Driven two-mode Jaynes–Cummings model with a Stark term: bounds on ⟨a†a⟩

A doublet (σz = ±1, σ₊ = σ₋† = |↑⟩⟨↓|) couples to untruncated oscillators a and b. In units of a's quantum,
H = a†a + b†b + 0.5σz − 0.5σz a†a + 0.4(abσ₊ + a†b†σ₋) + 1.5(σ₊ + σ₋).
Enclose ⟨a†a⟩ in the lowest of the states that H connects to |0,1,↓⟩ (no quanta in a, one in b).

Bounds are rounded outwards (lower ones down, upper ones up), and pivots are rounded down. Widths come from the printed numbers.

abσ₊ annihilates |0,1,↓⟩, and σ₊ and a†b†σ₋ alternately generate |0,1,↓⟩, |0,1,↑⟩, |1,2,↓⟩, |1,2,↑⟩, |2,3,↓⟩, …. In this chain d(n) = ⟨n|H|n⟩ and β(n) = ⟨n−1|H|n⟩², counting sites from 0.
|j,j+1,↓⟩: d(2j) = j + (j+1) − 0.5 + 0.5j = 2.5j + 0.5, β(2j) = 0.16j(j+1).
|j,j+1,↑⟩: d(2j+1) = j + (j+1) + 0.5 − 0.5j = 1.5j + 1.5, β(2j+1) = 2.25.
Thus d = 0.5, 1.5, 3, 3, 5.5, 4.5, 8, 6, … and β = 0, 2.25, 0.32, 2.25, 0.96, 2.25, 1.92, 2.25, ….

The lowest state is a trial state for H + εa†a, whose lowest level therefore obeys E(ε) ≤ E(0) + ε⟨a†a⟩. So E(0) is needed from above, and E(±ε) from below. The state ψ = (100, −75, 14, −6, 1) has Σψ² = 15858 and Σdψ² = 5000 + 8437.5 + 588 + 108 + 5.5 = 14139, and the links subtract 2(7500√2.25 + 1050√0.32 + 84√2.25 + 6√0.96) ≥ 23951.6, so ⟨H⟩ ≤ (14139 − 23951.6)/15858 ≤ −0.6187. Its own value of a†a, (196 + 36 + 2)/15858 ≈ 0.0148, is no bound.

For ε = 0.05, d(2j) = 2.55j + 0.5 and d(2j+1) = 1.55j + 1.5. For any weight q > 0, a link can lower the energy by at most qψ(n)² + (β/q)ψ(n−1)², by a completed square. So H ≥ diag R, with R(n) = d(n) − q(n) − β(n+1)/q(n+1) and q(0) = 0. The weights q(2j) = 1.6(j+1) and q(2j+1) = 3 give, for n ≥ 1,
R(2j) = 2.55j + 0.5 − 1.6(j+1) − 0.75 = 0.95j − 1.85,
R(2j+1) = 1.55j + 1.5 − 3 − 0.1(j+1) = 1.45j − 1.6.
Beyond site 4, R(n) ≥ R(6) = 1 ≥ x = −0.6183, so there the pivots of H − x, eliminated inwards by p(n) = d(n) − x − β(n+1)/p(n+1), are at least q(n). From q(5) = 3, rounding down:
p(4): 6.2183 − 2.25/3 → 5.4683
p(3): 3.6683 − 0.96/5.4683 → 3.4927
p(2): 3.6683 − 2.25/3.4927 → 3.024
p(1): 2.1183 − 0.32/3.024 → 2.0124
p(0): 1.1183 − 2.25/2.0124 → 0.0002
All are positive, so E(0.05) ≥ −0.6183.

For ε = −0.05, d(2j) = 2.45j + 0.5 and d(2j+1) = 1.45j + 1.5. The same q gives R(2j) = 0.85j − 1.85 and R(2j+1) = 1.35j − 1.6. Beyond site 4, R(n) ≥ R(6) = 0.7 ≥ x = −0.6198, and from q(5) = 3:
p(4): 6.0198 − 2.25/3 → 5.2698
p(3): 3.5698 − 0.96/5.2698 → 3.3876
p(2): 3.5698 − 2.25/3.3876 → 2.9056
p(1): 2.1198 − 0.32/2.9056 → 2.0096
p(0): 1.1198 − 2.25/2.0096 → 0.0001
So E(−0.05) ≥ −0.6198.

Hence ⟨a†a⟩ ≥ (−0.6183 + 0.6187)/0.05 = 0.008 and ⟨a†a⟩ ≤ (−0.6187 + 0.6198)/0.05 = 0.022. With more digits in the energies, and ⟨a†a⟩ ≈ 0.0154 as the scale:
last site kept | ε | lower | upper | width/⟨a†a⟩
2 | ±0.1 | −0.07 | 0.10 | 11
2 | ±0.01 | −0.81 | 0.83 | 106
2 | ±0.001 | −8.2 | 8.2 | 1065
4 | ±0.1 | 0.0142 | 0.0167 | 0.16
4 | ±0.01 | 0.010 | 0.021 | 0.71
4 | ±0.001 | −0.04 | 0.07 | 7.1
8 | ±0.1 | 0.0147 | 0.0162 | 0.097
8 | ±0.01 | 0.01531 | 0.01546 | 0.0097
8 | ±0.001 | 0.015372 | 0.015388 | 0.0010

The curvature −E″(0) ≈ 0.014 adds about 0.014|ε| to the width at small ε, while errors in the energies are divided by |ε|. From the row with last site 8 and ε = ±0.001, 0.015372 ≤ ⟨a†a⟩ ≤ 0.015388.